# Turning a rounded numerical certificate into a proof: one C–O σ bond and one lone pair of methoxyamine

Methoxyamine (CH₅NO, SMILES CON). Bond lengths in Å: C–O 1.41. We keep 4 electrons in 3 atom-centred combinations of RHF/def2-SVP orbitals, and freeze the other 22. They are 1 = sp(C→O), 2 = sp(O→C), 3 = sp(O).

H = Σ h_pq E_pq + ½ Σ (pq|rs) (E_pq E_rs − δ_qr E_ps), where E_pq = a†_p↑ a_q↑ + a†_p↓ a_q↓. It is defined by these rounded integrals, in units of 10 millihartree, with h_pq = h_qp and (pq|rs) = (qp|rs) = (rs|pq). Any others are zero.
h11 = −170, h22 = −289, h33 = −282, h12 = −50, h13 = −15, h23 = −27
(11|11) = 75, (11|22) = 54, (11|33) = 38, (22|22) = 107, (22|33) = 71, (33|33) = 90
(12|12) = 2, (13|13) = 1, (23|23) = 5
(11|12) = 3, (11|13) = −5, (11|23) = 3, (22|12) = 2, (22|23) = 5, (33|12) = −2, (33|13) = 4
(13|23) = −1

Proved bounds are rounded outwards, and the gaps between them come from the printed numbers. Means, estimates and other approximate numbers below are rounded one at a time, so a list of them can miss its exact total in the last digit, and one that shows as zero may just be small.

Let E be the lowest energy of 4 electrons with total spin 0. A numerical solver can find a sum of squares that nearly equals H − L, but its output is inexact, so it proves nothing as it stands. The aim is to repair it while giving up as little of L as possible. We keep very few digits here, so that the cost of each step shows.

## A trial state

H is small enough to diagonalize numerically, so we use the ground state and its energy to choose a short trial state, allowing up to nine configurations and 30 determinants in all. For an upper bound, mix these configurations, where |↑↓2⟩ means a†_1↑ a†_2↓ a†_3↑ a†_3↓ acting on the vacuum, and so on:
φ1 = |↑↓2⟩ − |↓↑2⟩
φ2 = |022⟩
φ3 = |202⟩
φ4 = |↑2↓⟩ − |↓2↑⟩
φ5 = |220⟩
The determinant |↑↓2⟩ has the energy −170 − 289 − 2·282 + 90 + 54 + 2·38 + 2·71 − 1 − 5 = −667. By the Slater–Condon rules, the lower triangle of ⟨φi|H + 667|φj⟩ is
φ1: 4
φ2: −102, −4
φ3: −100, 2, 78
φ4: 38, −22, 0, 52
φ5: 2, 1, 5, −40, 143
Take ψ = 85 φ1 + 100 φ2 + 50 φ3 − 5 φ4 − 3 φ5. Then ⟨ψ|H + 667|ψ⟩ = −2392133 and ⟨ψ|ψ⟩ = 27009, so E ≤ −667 − 2392133/27009 ≤ −755.56.

## The solver's answer

Let e_pqrs = E_pq E_rs − δ_qr E_ps, n_p = E_pp and T_pq = E_pq + E_qp, with numbers in place of subscripts, as in e1123, let N count the electrons, and let S² be the square of their total spin. P_pp = a_p↓ a_p↑ and P_pq = a_q↓ a_p↑ + a_p↓ a_q↑ remove singlet pairs. R_pq = (√2 a_q↑ a_p↑, a_q↓ a_p↑ + a_q↑ a_p↓, √2 a_q↓ a_p↓) removes a triplet pair. Products of vectors are summed over their components. We give the solver a small penalty, refined over three runs, that favours using fewer operators. Here we let the solver use only the P and R and their adjoints. The solver says that H − L ≈ Σ G_XY X†Y + Z, with L = −755.58, where
Z = (N − 4)(−36.1 − 12.5 n1 + 23.9 n2 + 18.7 n3 + 10.2 T12 − 14.3 T13 − 16.8 T23) + 30.6 S²
vanishes on the states in question. G should be positive semidefinite, which would make the first part a sum of squares. It has these blocks, shown by their lower triangles.

Block 1:
P11: 75
P22: 32, 13.7
P33: 1.9, 0.8, 0
P12: −40.8, −17.4, −1, 22.2
P13: −2.1, −0.9, −0.1, 1.2, 0.1
P23: −0.8, −0.4, 0, 0.5, 0, 0

Block 2:
P11†: 70.9
P22†: −30, 91.4
P33†: −0.9, 4.2, 98.5
P12†: 33.6, 9.2, 0, 23
P13†: 11.4, 0.9, 18.3, 8.7, 39.3
P23†: 0.8, 22.1, 16.8, 6.7, −6.6, 39.6

Block 3:
R12†: 12.6
R13†: 9.9, 7.8
R23†: −7.1, −5.6, 4

## What is wrong with it

First, the identity isn't exact. To find the error ε = H − L − Z − Σ G X†Y, put everything in normal order, using
P_pr†P_qs = e_pqrs + e_psrq, halved for each P with two equal indices
R_pr†R_qs = e_pqrs − e_psrq
The adjoints of P and R give the same two-electron terms, along with one-electron terms and constants from their commutators. An operator and its adjoint have the same mean in a real state, so we count them together. For example, here are a few coefficients in H, less those in Z and in each block that has them:
e1122: 54 + 3.9 − 22.2 − 23 − 12.6 = 0.1
e1133: 38 + 9.1 − 0.1 − 39.3 − 7.8 = −0.1
e1333: 8 + 28.6 + 0.2 − 36.6 = 0.2
e2223: 10 + 33.6 + 0.8 − 44.2 = 0.2
e2233: 71 − 27.3 − 39.6 − 4 = 0.1
Altogether,
ε = 0.18 + 0.05 E11 − 0.4 E13 − 0.35 E22 − 0.2 E23 + 0.05 E33 + 0.1 e1122 − 0.1 e1133 − 0.2 e1223 + 0.2 e1333 + 0.2 e2223 + 0.1 e2233

Second, an optimal G has eigenvalues at zero, and rounding pushes some of them below it. The blocks' lowest eigenvalues, rounded down and checked exactly, are −0.104, 0.008 and −0.014.

## The crudest repair

The mean of each E is at most 2 in size, and that of each e at most 4. Adding up the sizes of the coefficients gives ε ≥ 0.18 − 2·1.05 − 4·0.9 = −5.52. A block whose lowest eigenvalue is −η is at least −η Σ X†X, and each X†X is at most its largest eigenvalue:
block 1: Σ X†X ≤ 1 + 1 + 1 + 2 + 2 + 2 = 9
block 3: Σ X†X ≤ 6 + 6 + 6 = 18
So E ≥ −755.58 − 5.52 − 9·0.104 − 18·0.014 = −762.288.

## Using the number of pairs

That allows every term of ε to be as bad as the limits of 2 and 4 permit, all at once, although its mean in ψ is only about 0.03. A better way is to treat ε like a Hamiltonian. For a fixed number of particles it is a constant plus a sum over pairs, with its one-particle part shared among each particle's partners. So it is at least that constant, plus the number of singlet pairs times the lowest singlet eigenvalue of that two-particle matrix, and the same for triplets. Here the electrons form 3 singlet and 3 triplet pairs, and the 2 holes 1 and 0. With the eigenvalues rounded down,
by electrons, ε ≥ 0.18 − 3·0.284 − 3·0.083 = −0.921
by holes, ε ≥ 0.08 − 0.3 = −0.22

The same method applies to the sum of the terms −η Σ X†X, whose mean in ψ is about −0.47. By electrons, it is at least −0.252 − 3·0.152 + 3·0.028 = −0.624. By holes, it is at least −0.936 + 0.416 = −0.52. So E ≥ −755.58 − 0.22 − 0.52 = −756.32.

## Letting the pair blocks absorb the errors

An error only matters in the directions where G is nearly zero. Elsewhere G can absorb it for nothing. The blocks of P and R are themselves a two-particle matrix for electrons, and those of their adjoints are one for holes. So add ε, and the terms −η Σ X†X of all the other blocks, to one of these before taking its lowest eigenvalues.
With block 1, by electrons, the sum is at least −0.072 − 3·0.112 − 3·0.055 = −0.573.
With blocks 2 and 3, by holes, the sum is at least −0.856 + 0.431 = −0.425.
So E ≥ −755.58 − 0.425 = −756.005.
We try the remaining repairs only by holes.

## Raising only the cheap diagonal entries

Adding η to every diagonal entry of a block costs η times the mean of Σ X†X. It may be cheaper to raise only the entries that its negative directions need, and among those to prefer an X†X with a small mean in ψ.
In block 1 the means are about 0.09, 0.37, 1.00, 1.07, 0.72 and 1.28. Adding 0.5 for P11, 0.1 for P33, 0.03 for P12, 0.12 for P13 and 0.06 for P23 makes it positive.
With these in place of the terms in η, the sum by holes is at least −0.94 + 0.646 = −0.294. So E ≥ −755.58 − 0.294 = −755.874.

## Writing out the squares instead

Another way to make a block positive is to write it as explicit squares. Complete the square on its largest diagonal entry, round the coefficients, and repeat until only rounding errors are left. Squares are positive however they are rounded, and what is left of the block joins ε.
block 1: 75|P11 + 0.43 P22 + 0.03 P33 − 0.54 P12 − 0.03 P13 − 0.01 P23|² + 0.33|P12 + 0.05 P22 + 0.65 P33 − 0.05 P13 + 0.29 P23|²
With no terms in η, the sum by holes is then at least −0.302406 − 0.253 = −0.555406. So E ≥ −755.58 − 0.555406 = −756.135406.

## What each repair costs

| repair | loss from L, in millihartree |
| --- | --- |
| adding up the sizes | 67.1 |
| counting pairs | 7.40 |
| absorbing the errors | 4.25 |
| raising only the cheap entries | 2.94 |
| writing out the squares | 5.55 |

## Result

So, rounding outwards, −755.88 ≤ E ≤ −755.56 is proved for this Hamiltonian. The window is 0.32 wide (about 3.2 millihartree). Diagonalizing in floating point gives E ≈ −755.58, which isn't part of the proof.

# The same method for one C–O σ bond and one lone pair of methoxyamine with its C–O bond stretched to 2.00 Å

Methoxyamine (CH₅NO, SMILES CON), with its C–O bond stretched from 1.41 to 2.00 Å. We keep 4 electrons in 3 atom-centred combinations of RHF/def2-SVP orbitals, and freeze the other 22. They are 1 = sp(C→O), 2 = sp(O→C), 3 = s(O).

H = Σ h_pq E_pq + ½ Σ (pq|rs) (E_pq E_rs − δ_qr E_ps), where E_pq = a†_p↑ a_q↑ + a†_p↓ a_q↓. It is defined by these rounded integrals, in units of 10 millihartree, with h_pq = h_qp and (pq|rs) = (qp|rs) = (rs|pq). Any others are zero.
h11 = −132, h22 = −245, h33 = −285, h12 = −15, h13 = −11, h23 = −22
(11|11) = 64, (11|22) = 36, (11|33) = 29, (22|22) = 86, (22|33) = 72, (33|33) = 87
(12|12) = 1, (23|23) = 10
(11|13) = −2, (11|23) = 4, (22|12) = −1, (22|13) = 1, (22|23) = 7, (33|12) = −2, (33|13) = 1, (33|23) = −3
(12|23) = 1, (13|23) = −1

Let E be the lowest energy of 4 electrons with total spin 0.

## A trial state

H is small enough to diagonalize numerically, so we use the ground state and its energy to choose a short trial state, allowing up to nine configurations and 30 determinants in all. For an upper bound, mix these configurations, where |↑↓2⟩ means a†_1↑ a†_2↓ a†_3↑ a†_3↓ acting on the vacuum, and so on:
φ1 = |↑↓2⟩ − |↓↑2⟩
φ2 = |022⟩
φ3 = |202⟩
φ4 = |↑2↓⟩ − |↓2↑⟩
φ5 = |2↑↓⟩ − |2↓↑⟩
φ6 = |220⟩
The determinant |↑↓2⟩ has the energy −132 − 245 − 2·285 + 87 + 36 + 2·29 + 2·72 − 10 = −632. By the Slater–Condon rules, the lower triangle of ⟨φi|H + 632|φj⟩ is
φ1: 2
φ2: −38, 13
φ3: −36, 1, 65
φ4: 28, −18, −2, 90
φ5: 26, 0, −34, 32, 226
φ6: 2, 0, 10, −24, −14, 170
Take ψ = 50 φ1 + 47 φ2 + 19 φ3 − 3 φ4 − 2 φ5 − 2 φ6. Then ⟨ψ|H + 632|ψ⟩ = −192526 and ⟨ψ|ψ⟩ = 7600, so E ≤ −632 − 192526/7600 ≤ −657.33.

## The solver's answer

Here we let the solver use only the P and R and their adjoints. The solver says that H − L ≈ Σ G_XY X†Y + Z, with L = −657.34, where
Z = (N − 4)(−30.6 − 7.4 n1 + 31.7 n2 − 5.8 n3 + 9.7 T12 − 8.4 T13 − 10.6 T23) + 8.9 S²
vanishes on the states in question. G should be positive semidefinite, which would make the first part a sum of squares. It has these blocks, shown by their lower triangles.

Block 1:
P11: 61.2
P22: 21, 7.2
P33: 1.6, 0.5, 0
P12: −21.4, −7.4, −0.5, 7.5
P13: −3, −1, −0.1, 1, 0.1
P23: −1.2, −0.4, 0, 0.4, 0.1, 0

Block 2:
P11†: 31.1
P22†: −20, 28.9
P33†: −1.6, 9.5, 112
P12†: 11.7, −3.4, −0.5, 5.6
P13†: 9.3, 2, 9.4, 6.3, 27.7
P23†: 1.2, 18, 7.6, 4.8, −6.4, 34.7

Block 3:
R12†: 3.1
R13†: 7.3, 18.9
R23†: −4.2, −5.4, 15.8

## What is wrong with it

First, the identity isn't exact.
For example, here are a few coefficients in H, less those in Z and in each block that has them:
e1122: 36 − 19.85 − 7.5 − 5.6 − 3.1 = −0.05
e1133: 29 + 17.65 − 0.1 − 27.7 − 18.9 = −0.05
e1221: 1 + 8.9 − 7.5 − 5.6 + 3.1 = −0.1
e1332: −2 − 0.2 + 12.8 − 10.8 = −0.2
e2222: 43 − 25.025 − 3.6 − 14.45 = −0.075
Altogether,
ε = 0.14 + 0.125 E11 − 0.4 E12 − 0.2 E13 − 0.075 E22 + 0.025 E33 − 0.075 e1111 + 0.2 e1113 − 0.05 e1122 − 0.05 e1133 − 0.1 e1221 + 0.2 e1222 − 0.2 e1332 + 0.2 e1333 − 0.075 e2222 + 0.05 e2233 − 0.025 e3333

Second, an optimal G has eigenvalues at zero, and rounding pushes some of them below it. The blocks' lowest eigenvalues, rounded down and checked exactly, are −0.105, −0.008 and −0.03.

## The crudest repair

Adding up the sizes of the coefficients gives ε ≥ 0.14 − 2·0.825 − 4·1.225 = −6.41. A block whose lowest eigenvalue is −η is at least −η Σ X†X, and each X†X is at most its largest eigenvalue:
block 1: Σ X†X ≤ 1 + 1 + 1 + 2 + 2 + 2 = 9
block 2: Σ X†X ≤ 1 + 1 + 1 + 2 + 2 + 2 = 9
block 3: Σ X†X ≤ 6 + 6 + 6 = 18
So E ≥ −657.34 − 6.41 − 9·0.105 − 9·0.008 − 18·0.03 = −665.307.

## Using the number of pairs

That allows every term of ε to be as bad as the limits of 2 and 4 permit, all at once, although its mean in ψ is only about −0.01. A better way is to treat ε like a Hamiltonian. Here the electrons form 3 singlet and 3 triplet pairs, and the 2 holes 1 and 0. With the eigenvalues rounded down,
by electrons, ε ≥ 0.14 − 3·0.248 − 3·0.025 = −0.679
by holes, ε ≥ −0.06 − 0.068 = −0.128

The same method applies to the sum of the terms −η Σ X†X, whose mean in ψ is about −0.50. By electrons, it is at least −0.612 − 3·0.09 + 3·0.076 = −0.654. By holes, it is at least −0.945 + 0.404 = −0.541. So E ≥ −657.34 − 0.128 − 0.541 = −658.009.

## Letting the pair blocks absorb the errors

The blocks of P and R are themselves a two-particle matrix for electrons, and those of their adjoints are one for holes. So add ε, and the terms −η Σ X†X of all the other blocks, to one of these before taking its lowest eigenvalues.
With block 1, by electrons, the sum is at least −0.472 − 3·0.161 + 3·0.051 = −0.802.
With blocks 2 and 3, by holes, the sum is at least −1.005 + 0.576 = −0.429.
So E ≥ −657.34 − 0.429 = −657.769.
We try the remaining repairs only by holes.

## Raising only the cheap diagonal entries

In block 1 the means are about 0.05, 0.29, 1.00, 1.32, 0.76 and 1.24. Adding 0.07 for P22, 0.14 for P33, 0.06 for P12, 0.11 for P13 and 0.09 for P23 makes it positive.
With these in place of the terms in η, the sum by holes is at least −0.79 + 0.413 = −0.377. So E ≥ −657.34 − 0.377 = −657.717.

## Writing out the squares instead

block 1: 61.2|P11 + 0.34 P22 + 0.03 P33 − 0.35 P12 − 0.05 P13 − 0.02 P23|²
With no terms in η, the sum by holes is then at least −0.13876 + 0.131 = −0.00776. So E ≥ −657.34 − 0.00776 = −657.34776.

## What each repair costs

| repair | loss from L, in millihartree |
| --- | --- |
| adding up the sizes | 79.7 |
| counting pairs | 6.69 |
| absorbing the errors | 4.29 |
| raising only the cheap entries | 3.77 |
| writing out the squares | 0.0776 |

## Result

So, rounding outwards, −657.35 ≤ E ≤ −657.33 is proved for this Hamiltonian. The window is 0.02 wide (about 0.20 millihartree). Diagonalizing in floating point gives E ≈ −657.34, which isn't part of the proof.

# The same method for one C–O σ bond and one lone pair of methoxyamine with its C–O bond stretched to 3.70 Å

Methoxyamine (CH₅NO, SMILES CON), with its C–O bond stretched from 1.41 to 3.70 Å. We keep 4 electrons in 3 atom-centred combinations of RHF/def2-SVP orbitals, and freeze the other 22. They are 1 = p(C→O), 2 = p(O→C), 3 = s(O).

H = Σ h_pq E_pq + ½ Σ (pq|rs) (E_pq E_rs − δ_qr E_ps), where E_pq = a†_p↑ a_q↑ + a†_p↓ a_q↓. It is defined by these rounded integrals, in units of 10 millihartree, with h_pq = h_qp and (pq|rs) = (qp|rs) = (rs|pq). Any others are zero.
h11 = −85, h22 = −215, h33 = −281, h12 = −3, h13 = 1, h23 = −1
(11|11) = 52, (11|22) = 18, (11|33) = 17, (22|22) = 73, (22|33) = 72, (33|33) = 83
(23|23) = 13
(11|12) = −1, (11|23) = 1, (22|12) = −1, (33|12) = −1

Let E be the lowest energy of 4 electrons with total spin 0.

## A trial state

H is small enough to diagonalize numerically, so we use the ground state and its energy to choose a short trial state, allowing up to nine configurations and 30 determinants in all. For an upper bound, mix these configurations, where |↑↓2⟩ means a†_1↑ a†_2↓ a†_3↑ a†_3↓ acting on the vacuum, and so on:
φ1 = |↑↓2⟩ − |↓↑2⟩
φ2 = |022⟩
φ3 = |202⟩
The determinant |↑↓2⟩ has the energy −85 − 215 − 2·281 + 83 + 18 + 2·17 + 2·72 − 13 = −596. By the Slater–Condon rules, the lower triangle of ⟨φi|H + 596|φj⟩ is
φ1: 0
φ2: −12, 22
φ3: −12, 0, 67
Take ψ = 50 φ1 + 23 φ2 + 8 φ3. Then ⟨ψ|H + 596|ψ⟩ = −21274 and ⟨ψ|ψ⟩ = 5593, so E ≤ −596 − 21274/5593 ≤ −599.80.

## The solver's answer

Here we let the solver use only the P and R and their adjoints. The solver says that H − L ≈ Σ G_XY X†Y + Z, with L = −599.83, where
Z = (N − 4)(−47.3 − 7.2 n1 + 24.2 n2 − 6.1 n3 + 5 T12 + 0.6 T13 + 1.2 T23) + 1.9 S²
vanishes on the states in question. G should be positive semidefinite, which would make the first part a sum of squares. It has these blocks, shown by their lower triangles.

Block 1:
P11: 69.1
P22: 0, 25.8
P33: 0.4, 0.1, 0
P12: −6, −6, −0.1, 1.9
P13: 0.4, 0, 0, 0, 0
P23: 0, −0.2, 0, 0, 0, 0

Block 2:
P11†: 0.1
P22†: 0, 1.7
P33†: −0.4, 12.9, 98.1
P12†: 0, 0, 0.1, 0
P13†: −1, 0, −0.6, −0.1, 16.6
P23†: 0, −1, −1.2, −0.3, −3, 34.9

Block 3:
R12†: 0
R13†: −0.1, 14.7
R23†: 0.3, −3, 20

## What is wrong with it

First, the identity isn't exact.
For example, here are a few coefficients in H, less those in Z and in each block that has them:
e1111: 26 + 8.625 − 34.55 − 0.05 = 0.025
e1122: 18 − 16.05 − 1.9 = 0.05
e1133: 17 + 14.25 − 16.6 − 14.7 = −0.05
e2222: 36.5 − 22.775 − 12.9 − 0.85 = −0.025
e2233: 72 − 17.15 − 34.9 − 20 = −0.05
Altogether,
ε = −0.47 + 0.075 E11 + 0.075 E22 + 0.275 E33 + 0.025 e1111 + 0.05 e1122 − 0.05 e1133 − 0.025 e2222 − 0.05 e2233 − 0.025 e3333

Second, an optimal G has eigenvalues at zero, and rounding pushes some of them below it. The blocks' lowest eigenvalues, rounded down and checked exactly, are −0.078, −0.053 and −0.005.

## The crudest repair

Adding up the sizes of the coefficients gives ε ≥ −0.47 − 2·0.425 − 4·0.225 = −2.22. A block whose lowest eigenvalue is −η is at least −η Σ X†X, and each X†X is at most its largest eigenvalue:
block 1: Σ X†X ≤ 1 + 1 + 1 + 2 + 2 + 2 = 9
block 2: Σ X†X ≤ 1 + 1 + 1 + 2 + 2 + 2 = 9
block 3: Σ X†X ≤ 6 + 6 + 6 = 18
So E ≥ −599.83 − 2.22 − 9·0.078 − 9·0.053 − 18·0.005 = −603.319.

## Using the number of pairs

That allows every term of ε to be as bad as the limits of 2 and 4 permit, all at once, although its mean in ψ is only about 0.02. A better way is to treat ε like a Hamiltonian. Here the electrons form 3 singlet and 3 triplet pairs, and the 2 holes 1 and 0. With the eigenvalues rounded down,
by electrons, ε ≥ −0.47 + 3·0.066 = −0.272
by holes, ε ≥ 0.13 − 0.2 = −0.07

The same method applies to the sum of the terms −η Σ X†X, whose mean in ψ is about −0.48. By electrons, it is at least −0.567 − 3·0.136 + 3·0.116 = −0.627. By holes, it is at least −0.702 + 0.206 = −0.496. So E ≥ −599.83 − 0.07 − 0.496 = −600.396.

## Letting the pair blocks absorb the errors

The blocks of P and R are themselves a two-particle matrix for electrons, and those of their adjoints are one for holes. So add ε, and the terms −η Σ X†X of all the other blocks, to one of these before taking its lowest eigenvalues.
With block 1, by electrons, the sum is at least −1.037 − 3·0.031 + 3·0.182 = −0.584.
With blocks 2 and 3, by holes, the sum is at least −0.572 + 0.187 = −0.385.
So E ≥ −599.83 − 0.385 = −600.215.
We try the remaining repairs only by holes.

## Raising only the cheap diagonal entries

In block 1 the means are about 0.01, 0.09, 1.00, 1.79, 0.92 and 1.08. Adding 0.06 for P33, 0.12 for P12, 0.05 for P13 and 0.06 for P23 makes it positive.
With these in place of the terms in η, the sum by holes is at least −0.39 − 0.001 = −0.391. So E ≥ −599.83 − 0.391 = −600.221.

## Writing out the squares instead

block 1: 69.1|P11 + 0.01 P33 − 0.09 P12 + 0.01 P13|² + 25.8|P22 − 0.23 P12 − 0.01 P23|²
With no terms in η, the sum by holes is then at least 0.05505 − 0.459 = −0.40395. So E ≥ −599.83 − 0.40395 = −600.23395.

## What each repair costs

| repair | loss from L, in millihartree |
| --- | --- |
| adding up the sizes | 34.9 |
| counting pairs | 5.66 |
| absorbing the errors | 3.85 |
| raising only the cheap entries | 3.91 |
| writing out the squares | 4.04 |

## Result

So, rounding outwards, −600.22 ≤ E ≤ −599.80 is proved for this Hamiltonian. The window is 0.42 wide (about 4.2 millihartree). Diagonalizing in floating point gives E ≈ −599.83, which isn't part of the proof.